Three lower bounds compared for a cosine potential between two walls

(a) A particle on 0 < θ < π, with ψ = 0 at both ends, has H = −d²/dθ² + V with V = 2 cos θ + (1/4) cos 3θ (ħ²/2m = 1). E₀ is its lowest energy. Bound E₀ by a solvable potential, by a factorization and by Temple's inequality.
(b) As in (a), with V = 2 cos θ + (1/2) cos 3θ.

Bounds are rounded outwards (lower ones down, upper ones up), and energy variances are rounded up. Gaps, percentages and ratios of misses come from the rounded numbers as printed.

(a) Writing ψ = f(θ) sin θ turns H into −∇² + V on f, where ∇²f = f″ + 2f′ cot θ, with weight sin²θ, and V gains the constant 1. With c = cos θ ∈ [−1, 1] and the constant 1 included, V = c³ + 5c/4 + 1.

Without V, level n is n(n + 2). Since
  V + 5/4 = c³ + 5c/4 + 9/4 = (c + 1)[(c − 1/2)² + 2] ≥ 0
min–max gives E₀ ≥ −5/4.

For real W(θ), integrating ‖f′ + Wf‖² by parts gives H = A†A + U, with A = d/dθ + W and U = V + div W − W², where div W = W′ + 2W cot θ. As A†A ≥ 0, E₀ ≥ inf U, and a number lies under U if the difference can be written with no negative term. With W = a sin θ, U = c³ + a²c² + (3a + 5/4)c + 1 − a², and inf U is largest near a = −0.597. For W = −(3/5) sin θ,
  div W = −9c/5 and W² = 9/25 − 9c²/25
  U = c³ + 9c²/25 − 11c/20 + 16/25
  U − 1/2 = c³ + 9c²/25 − 11c/20 + 7/50 = (c − 1/3)²(c + 77/75) + (7c/300 + 7/270) ≥ 0
so E₀ ≥ 1/2 = 0.5.

Let E₁ be the next level. Without V, level n is n(n + 2). Since
  V + 5/4 = c³ + 5c/4 + 9/4 = (c + 1)[(c − 1/2)² + 2] ≥ 0
min–max gives E₁ ≥ 3 − 5/4 = 7/4. If E₁ ≥ ρ, then (H − E₀)(H − ρ) ≥ 0, so a state of mean energy η < ρ and variance σ² gives Temple's bounds η − σ²/(ρ − η) ≤ E₀ ≤ η.

For f = 1 − 3c/5 + c²/5, (H − 1)f = c⁵/5 − 3c⁴/5 + 5c³/4 + 17c²/20 − 11c/20 − 2/5. Averaging over the normalized measure, ⟨cⁿ⁺²⟩/⟨cⁿ⟩ = (n + 1)/(n + 4) and odd moments vanish, so ⟨c²⟩ = 1/4, ⟨c⁴⟩ = 1/8, ⟨c⁶⟩ = 5/64, ⟨c⁸⟩ = 7/128 and ⟨c¹⁰⟩ = 21/512. Then
  ‖f‖² = ⟨c⁴/25 − 6c³/25 + 19c²/25 − 6c/5 + 1⟩ = 1/200 + 19/100 + 1 = 239/200
  (f, (H − 1)f) = ⟨c⁷/25 − 6c⁶/25 + 81c⁵/100 − 59c⁴/50 + 63c³/100 + 11c²/10 − 31c/100 − 2/5⟩ = −3/160 − 59/400 + 11/40 − 2/5 = −233/800
  ‖(H − 1)f‖² = ⟨c¹⁰/25 − 6c⁹/25 + 43c⁸/50 − 29c⁷/25 + 129c⁶/400 + 21c⁵/8 − 69c⁴/400 − 387c³/200 − 151c²/400 + 11c/25 + 4/25⟩ = 21/12800 + 301/6400 + 129/5120 − 69/3200 − 151/1600 + 4/25 = 3019/25600
so η = 1 + (−233/800)/(239/200) = 723/956 and σ² = (3019/25600)/(239/200) − (233/956)² < 0.0393. Thus E₀ ≥ 723/956 − 0.0393/(7/4 − 723/956) > 0.7167.

So 0.7167 ≤ E₀ ≤ 0.7563, a gap of 1.3% of the zero-point energy (3.00). Numerically (uncertified) E₀ ≈ 0.75328. On the same scale the lower bounds −1.2500, 0.5000 and 0.7167 miss it by 67%, 8.4% and 1.2%, and the upper by 0.10%. Here Temple's inequality comes 0.25328/0.03658 ≈ 6.9 times closer than the factorization.

(b) With c = cos θ ∈ [−1, 1] and the constant 1 included, V = 2c³ + c/2 + 1.

Without V, level n is n(n + 2). Since
  V + 3/2 = 2c³ + c/2 + 5/2 = (c + 1)[2(c − 1/2)² + 2] ≥ 0
min–max gives E₀ ≥ −3/2.

With W = ac sin θ, U = a²c⁴ + 2c³ + (4a − a²)c² + c/2 + 1 − a, and inf U is largest near a = 0.616. For W = (2c/3) sin θ,
  div W = 8c²/3 − 2/3 and W² = 4c²/9 − 4c⁴/9
  U = 4c⁴/9 + 2c³ + 20c²/9 + c/2 + 1/3
  U − 1/4 = 4c⁴/9 + 2c³ + 20c²/9 + c/2 + 1/12 = (c + 1/8)²[(c + 1)(4c/9 + 13/9) + 43/144] + (5c/144 + 517/9216) ≥ 0
so E₀ ≥ 1/4 = 0.25.

Without V, level n is n(n + 2). Since
  V + 3/2 = 2c³ + c/2 + 5/2 = (c + 1)[2(c − 1/2)² + 2] ≥ 0
min–max gives E₁ ≥ 3 − 3/2 = 3/2.

For f = 1 − c/2, (H − 1)f = −c⁴ + 2c³ − c²/4 − c. Averaging over the normalized measure, ⟨cⁿ⁺²⟩/⟨cⁿ⟩ = (n + 1)/(n + 4) and odd moments vanish, so ⟨c²⟩ = 1/4, ⟨c⁴⟩ = 1/8, ⟨c⁶⟩ = 5/64 and ⟨c⁸⟩ = 7/128. Then
  ‖f‖² = ⟨c²/4 − c + 1⟩ = 1/16 + 1 = 17/16
  (f, (H − 1)f) = ⟨c⁵/2 − 2c⁴ + 17c³/8 + c²/4 − c⟩ = −1/4 + 1/16 = −3/16
  ‖(H − 1)f‖² = ⟨c⁸ − 4c⁷ + 9c⁶/2 + c⁵ − 63c⁴/16 + c³/2 + c²⟩ = 7/128 + 45/128 − 63/128 + 1/4 = 21/128
so η = 1 + (−3/16)/(17/16) = 14/17 and σ² = (21/128)/(17/16) − (3/17)² = 285/2312. Thus E₀ ≥ 14/17 − (285/2312)/(3/2 − 14/17) = 59/92 > 0.641.

So 0.641 ≤ E₀ ≤ 0.824, a gap of 5.5% of the zero-point energy (3.31). Numerically (uncertified) E₀ ≈ 0.8111. On the same scale the lower bounds −1.500, 0.250 and 0.641 miss it by 70%, 17% and 5.1%, and the upper by 0.39%. Here Temple's inequality comes 0.5611/0.1701 ≈ 3.3 times closer than the factorization.